Three strictly correlated electrons in a dot of 14 squares

In the continuous plane, the density ρ is constant on unit squares, listed with their lowest corners: A (1,0) 0.1, B (2,0) 0.15, C (3,0) 0.15, D (4,0) 0.1, E (1,1) 0.15, F (2,1) 0.5, G (3,1) 0.2, H (0,2) 0.1, J (1,2) 0.15, K (2,2) 0.25, L (3,2) 0.25, M (2,3) 0.25, P (3,3) 0.4, Q (3,4) 0.25. Pairs at distance d repel with w = 1/d. V is the least mean repulsion of any plan, a joint distribution of the 3 positions with density ρ.

Bounds on V are rounded outwards (lower ones down, upper ones up). Gaps come from the printed numbers.

With ∫rρ = (8.35, 6.8) and ∫r²ρ = 45.700, the mean d² of a pair is at most (45.700 − 115.963/3) ≈ 7.046, which would need a fixed centre of mass. As w is falling and convex in d², V ≥ 1.130.

A plan on cell centres becomes a continuous one, with the same distances, when all particles slide together across their cells. This one gives V ≤ 1.396:
probability | cells | d² | repulsion, rounded
0.05 | AFP | 2, 13, 5 | 0.707 + 0.277 + 0.447 = 1.431
0.05 | AGM | 5, 10, 5 | 0.447 + 0.316 + 0.447 = 1.210
0.15 | BKP | 4, 10, 2 | 0.500 + 0.316 + 0.707 = 1.523
0.05 | CJL | 8, 4, 4 | 0.354 + 0.500 + 0.500 = 1.354
0.1 | CKQ | 5, 16, 5 | 0.447 + 0.250 + 0.447 = 1.144
0.1 | DFM | 5, 13, 4 | 0.447 + 0.277 + 0.500 = 1.224
0.1 | EGM | 4, 5, 5 | 0.500 + 0.447 + 0.447 = 1.394
0.05 | EGP | 4, 8, 4 | 0.500 + 0.354 + 0.500 = 1.354
0.05 | FHL | 5, 2, 9 | 0.447 + 0.707 + 0.333 = 1.487
0.05 | FHP | 5, 5, 10 | 0.447 + 0.447 + 0.316 = 1.210
0.1 | FJP | 2, 5, 5 | 0.707 + 0.447 + 0.447 = 1.601
0.15 | FLQ | 2, 10, 4 | 0.707 + 0.316 + 0.500 = 1.523

For a lower bound, take any plan and round each coordinate up or down at random, independently and without bias, to a mesh of spacing h. That adds a variance of h²/6 on average, so if w″ ≤ κ the repulsion rises by at most κh²/6 for each pair and axis, or κh² in all. Lowering 1/d to (3c² − d²)/(2c³) for d < c makes κ = 2/c³. Whatever the plan, each cell's weight goes equally to its corners, giving node occupations m. So for any potential u on the nodes, the rounded plan costs at least the mesh bound, Σmu + min(repulsion − Σu), minimized over all their configurations. For h = 1 and c = 2.4, with an optimal u rounded:
y = 0, x = 1, 2, 3, 4, 5: m = 0.025, 0.0625, 0.075, 0.0625, 0.025; u = 0.055, 0.147, 0.169, 0.115, 0
y = 1, x = 1, 2, 3, 4, 5: m = 0.0625, 0.225, 0.25, 0.1125, 0.025; u = 0.202, 0.37, 0.409, 0.279, 0.111
y = 2, x = 0, 1, 2, 3, 4: m = 0.025, 0.1, 0.2625, 0.3, 0.1125; u = 0.072, 0.261, 0.475, 0.533, 0.388
y = 3, x = 0, 1, 2, 3, 4: m = 0.025, 0.0625, 0.1625, 0.2875, 0.1625; u = 0.038, 0.213, 0.435, 0.479, 0.356
y = 4, x = 2, 3, 4: m = 0.0625, 0.225, 0.1625; u = 0.219, 0.293, 0.185
y = 5, x = 3, 4: m = 0.0625, 0.0625; u = 0.072, 0.021
Rounded down, Σmu is 1.0148 and the minimum is 0.1524, with particles at (2, 0), (3, 3) and (3, 3).

Finer meshes, with upper bounds from sliding plans across cells of side h (the best of which stands for V in gap/V), give
h | nodes | c | mesh bound | κh², rounded up | V ≥ | V ≤ | gap/V | time
1 | 25 | 2.4 | 1.167 | 0.145 | 1.022 | 1.396 | 29% | 0.02 s
1/2 | 77 | 2.1 | 1.236 | 0.054 | 1.182 | 1.307 | 9.7% | 0.1 s
1/3 | 157 | 2 | 1.254 | 0.028 | 1.226 | 1.295 | 5.3% | 0.6 s
1/4 | 265 | 2 | 1.257 | 0.016 | 1.241 | 1.290 | 3.8% | 2 s

Averages over the finest plan (uncertified):
one electron in | the others' centre | nearest neighbour
A, around (1.5, 0.5) | (3.0, 2.8) | 2.2
B, around (2.5, 0.5) | (3.0, 3.2) | 2.1
C, around (3.5, 0.5) | (2.8, 2.8) | 2.1
D, around (4.5, 0.5) | (2.6, 2.5) | 2.5
E, around (1.5, 1.5) | (3.2, 2.6) | 2.1
F, around (2.5, 1.5) | (2.9, 2.7) | 1.9
G, around (3.5, 1.5) | (2.3, 2.6) | 2.0
H, around (0.5, 2.5) | (3.1, 2.3) | 2.5
J, around (1.5, 2.5) | (3.3, 2.2) | 2.0
K, around (2.5, 2.5) | (3.2, 2.3) | 1.9
L, around (3.5, 2.5) | (2.3, 2.3) | 1.9
M, around (2.5, 3.5) | (2.9, 1.4) | 2.0
P, around (3.5, 3.5) | (2.4, 1.6) | 2.1
Q, around (3.5, 4.5) | (2.6, 1.7) | 2.3